Ising model on the checkerboard lattice, with J₁, J₂, J₃ and Y

The infinite checkerboard lattice consists of the integer points (x, y) with x + y odd, with metric R² = x² + y². Only symmetries that also keep the grid of points with x and y both even count. Each site has a spin σ = ±1, and H = Σ J σᵢσⱼ + Σ Y σᵢσⱼσₖσₗ, counting each pair once, with couplings labelled by symmetry class. Y acts on every image of the square (0,−1), (−1,0), (1,0), (0,1) (1/2 per site).

class | R² | example | pairs per site
1 | 2 | (1,0) to (0,1) | 2
2 | 4 | (−1,0) to (1,0) | 1
3 | 8 | (−1,0) to (1,2) | 2

Bound the ground-state energy per site, E₀, for (J₁, J₂, J₃, Y) = (−5, 2, 2, −1), (20, 22, −6, 7) and (10, 3, 6, 5).

With spatial averages C = ⟨σᵢσⱼ⟩ and U = ⟨σᵢσⱼσₖσₗ⟩, the energy per site is E = 2J₁C₁ + J₂C₂ + 2J₃C₃ + (1/2)YU. An inequality that holds in every state of a small cluster can be averaged over all the cluster's symmetry images. That makes it a linear constraint on these moments in any configuration, periodic or not. Below, a, b, c, … are the values on a cluster's sites, in order, and brackets give the classes of their pairs. Each step adds a constraint that the last optimum violates, and minimizes E again. The steps were picked from a wider search, with the final certificate known.

For (−5, 2, 2, −1), E = −10C₁ + 2C₂ + 4C₃ − (1/2)U. Term by term, E ≥ −33/2 at the moments (C₁, C₂, C₃, U) = (1, −1, −1, 1).
On the straight row a (0,−1), b (1,0), c (2,1) [ab, bc in class 1; ac in 3], ⟨(a−b+c)²⟩ = 3 − 4C₁ + 2C₃ ≥ 1, as the sum is odd, so L₁ = 1 − 2C₁ + C₃ ≥ 0. It was −2 at the last optimum; now linear programming gives E ≥ −17/2 at (1, −1, 1, 1).
On the right triangle a (−1,0), b (1,0), c (0,1) [ac, bc in 1; ab in 2], (a+b−c)² ≥ 1 gives L₂ = 1 − 2C₁ + C₂ ≥ 0. It was −2; now E ≥ −13/2 at (0, −1, −1, 1).
The certificate is E + 13/2 = 4L₁ + L₂ + (1 + C₂) + (1/2)(1 − U), in which no term is negative. From above, a search of periodic cells suggests σ = −1 only at (1,0), (0,1), (2,1), (1,2), with periods (4,0), (0,4) (8-site 2×2 cell). Per cell 8 of 16, 8 of 8 and 16 of 16 pairs are antiparallel, which matches the optimum, so E₀ = −13/2.
Relative to the ordering energy (a uniformly random configuration’s energy minus this one’s), 13/2, the gap went 154%, 31%, 0, and dropping one constraint reopens it to 92% (L₁) or 31% (L₂). For general couplings the multipliers are 2J₃ on L₁, −J₁ − 2J₃ on L₂, J₁ + J₂ + 2J₃ on (1 + C₂) and −Y/2 on (1 − U). Varying J₃ alone, the proof holds for 3/2 ≤ J₃ ≤ 5/2. Below 3/2 the structure is beaten by σ = +1 everywhere, with moments (1, 1, 1, 1).

For (20, 22, −6, 7), E = 40C₁ + 22C₂ − 12C₃ + (7/2)U. With L₁ and L₂, E ≥ −155/2 at (−1, −1, 1, −1).
On the sites of L₂, (a+b+c)² ≥ 1 gives L₃ = 1 + 2C₁ + C₂ ≥ 0. It was −2; now E ≥ −75/2 at (0, −1, 1, −1).
On the square a (0,−1), b (−1,0), c (1,0), d (0,1) [ab, ac, bd, cd in 1; ad, bc in 2; abcd in U], ⟨(1−a)(1−b)(1−c)(1−d) + (1+a)(1+b)(1+c)(1+d)⟩ = 2 + 8C₁ + 4C₂ + 2U, so L₄ = 1 + 4C₁ + 2C₂ + U ≥ 0. It was −2; now E ≥ −61/2 at (0, −1, 1, 1).
The certificate is E + 61/2 = 10L₄ + 2(1 + C₂) + 12(1 − C₃) + (13/2)(1 − U). Take σ = −1 only where x − y ≡ 1 mod 4 (4-site √2×√2 cell). Per cell 4 of 8, 4 of 4 and 0 of 8 pairs are antiparallel, which matches the optimum, so E₀ = −61/2.
Relative to the ordering energy, 61/2, the gap went 154%, 23%, 0, and dropping one constraint reopens it to 23% (L₄). As C₁ = (1/4)L₄ − (1/2)(1 + C₂) + (1/4)(1 − U), any configuration within ε of E₀ has −(1/4)ε ≤ C₁ ≤ (1/26)ε.

For (10, 3, 6, 5), E = 20C₁ + 3C₂ + 12C₃ + (5/2)U. With L₁ to L₄, E ≥ −53/2 at (−1, 1, −1, 1).
On the sites of L₁, (a+b+c)² ≥ 1 gives L₅ = 1 + 2C₁ + C₃ ≥ 0. It was −2; now E ≥ −29/2 at (0, 0, −1, −1).
The certificate is E + 29/2 = (3/2)L₄ + 7L₅ + 5(1 + C₃) + (1 + U). Take σ = −1 only where y ≡ 0, 1 mod 4 (4-site cell). Per cell 4 of 8, 2 of 4 and 8 of 8 pairs are antiparallel, which matches the optimum, so E₀ = −29/2.
Relative to the ordering energy, 29/2, the gap went 83%, 0, and dropping one constraint reopens it to 21% (L₄) or 83% (L₅). The simpler choice of σ = −1 only where x ≡ 1 mod 2 (2-site cell) has moments (−1, 1, 1, 1), so the certificate's nonzero terms are 1 + C₃ = 2 and 1 + U = 2, and it lies 5·2 + 2 = 12 above the lower bound.

The searches whose results were kept took 0.4 s.